Octupole sum rules for the m = 0 state of planar hydrogen with flux 1/6, and the bounds that they give

In atomic units and the continuum, H = −½∇² − 1/r in the plane, with an Aharonov–Bohm flux at the origin that shifts each angular momentum m to m + 1/6 (with solutions regular there), and ψ is its nodeless state with m = 0, of energy E = −9/8. The operator W = (x + iy)³ raises its angular momentum by 3. Let w be the weights of the normalized Wψ on the levels of H, continuum included, and ω their energies above E, in units of 2|E|. From the sums t_k = Σw/ωᵏ, bound this channel's mean excitation energy I, defined by t₋₁ ln I = Σwω ln ω; and J = Σwω/(ω² + ν²), this channel's part of the response at the imaginary frequency iν with ν = 1/2. Bounds are rounded outwards. Widths are taken from the printed bounds; other table entries, intermediate steps and diagnostics use unrounded values.

With s = 3r/2, the reduced radial function of Wψ is g = s^(11/3) e⁻ˢ, with the moments ⟨s⁻²⟩ = 18/209, ⟨s⁻¹⟩ = 3/11, ⟨s⟩ = 25/6, ⟨s²⟩ = 175/9 and ⟨s³⟩ = 5425/54. In its channel, K = (H − E)/(2|E|) acts as K sʲg = [(j + 3)sʲ⁻¹ − ½j(j + 19/3)sʲ⁻²]g. Its lowest levels are ω₁ = ½(1 − (2/11)²) = 117/242 and ω₂ = ½(1 − (1/7)²) = 24/49, and the continuum starts at ½. Since Kg = 3g/s, t₋₁ = 9/11 and t₋₂ = 162/209.

Inverse powers stay polynomial (Dalgarno–Lewis). Matching from the top power down gives K⁻¹g = (11/36 + s/4)g, K⁻²g = (143/648 + 13s/72 + s²/20)g and K⁻³g = (319/1458 + 29s/162 + 107s²/1800 + s³/120)g. So t₁ = 11/36 + 25/24 = 97/72, t₂ = ‖K⁻¹g‖²/‖g‖² = 121/1296 + 275/432 + 175/144 = 2521/1296, and likewise t₃ = 34499/11664, t₄ = 1965517/419904 and t₅ = 72251099/9447840. All sums to t₁₈ take 33 ms in exact arithmetic. They are moments in u = 1/ω, which lies between 0 and 242/117. Gauss's rule with k free nodes matches 2k moments, and Radau's, with one more node fixed, matches 2k + 1. If a function's next derivative keeps one sign, so does the error of either.

For I, −ln u has positive even derivatives, so Gauss's rule for the weights wω is too low. Those of −u ln u are negative, so the rule for wω² is too high. One node each gives t₋₁/t₀ = 9/11 ≤ I ≤ t₋₂/t₋₁ = 18/19. Two nodes are the roots of 275/216 − 43u/18 + u² and of 209/216 − 77u/36 + u². They put 0.3801 at 0.8026 and 0.4381 at 1.586 in the first case, and 0.4004 at 0.6498 and 0.3747 at 1.489 in the second.
k | last sum used | lower | upper | width/I
1 | t₀ | 0.818 | 0.948 | 15%
2 | t₂ | 0.8651 | 0.8742 | 1.0%
3 | t₄ | 0.8697 | 0.8714 | 0.20%
4 | t₆ | 0.87059 | 0.87099 | 0.046%
5 | t₈ | 0.87079 | 0.87092 | 0.015%
6 | t₁₀ | 0.870850 | 0.870895 | 0.0052%
The closed-form spectrum gives I = 0.870885 to six digits (uncertified).

J is the integral of v/(1 + v/4) over v = u², with weights wω whose moments are t₋₁, t₁, t₃, …; these rules are its Padé approximants. The mean is t₁/t₋₁ = 1067/648, and the function is concave, so J ≤ (97/72)/(1 + 1067/2592) = 3492/3659 ≈ 0.9544. The odd derivatives are positive, so a node at v = 0 gives a lower bound, with no use of the gap. The other node is t₃/t₁ = 34499/15714, so J ≥ (97/72)/(1 + 34499/62856) = 84681/97355 ≈ 0.8698. This holds although the power series in ν diverges beyond ω₁ = 117/242.
k | last sum used | Radau | Gauss | width/J
1 | t₃ | 0.869 | 0.955 | 9.7%
2 | t₇ | 0.8893 | 0.8920 | 0.30%
3 | t₁₁ | 0.889931 | 0.890017 | 0.0097%
4 | t₁₅ | 0.8899485 | 0.8899513 | 0.00031%
The closed-form spectrum gives J = 0.889949 to six digits (uncertified).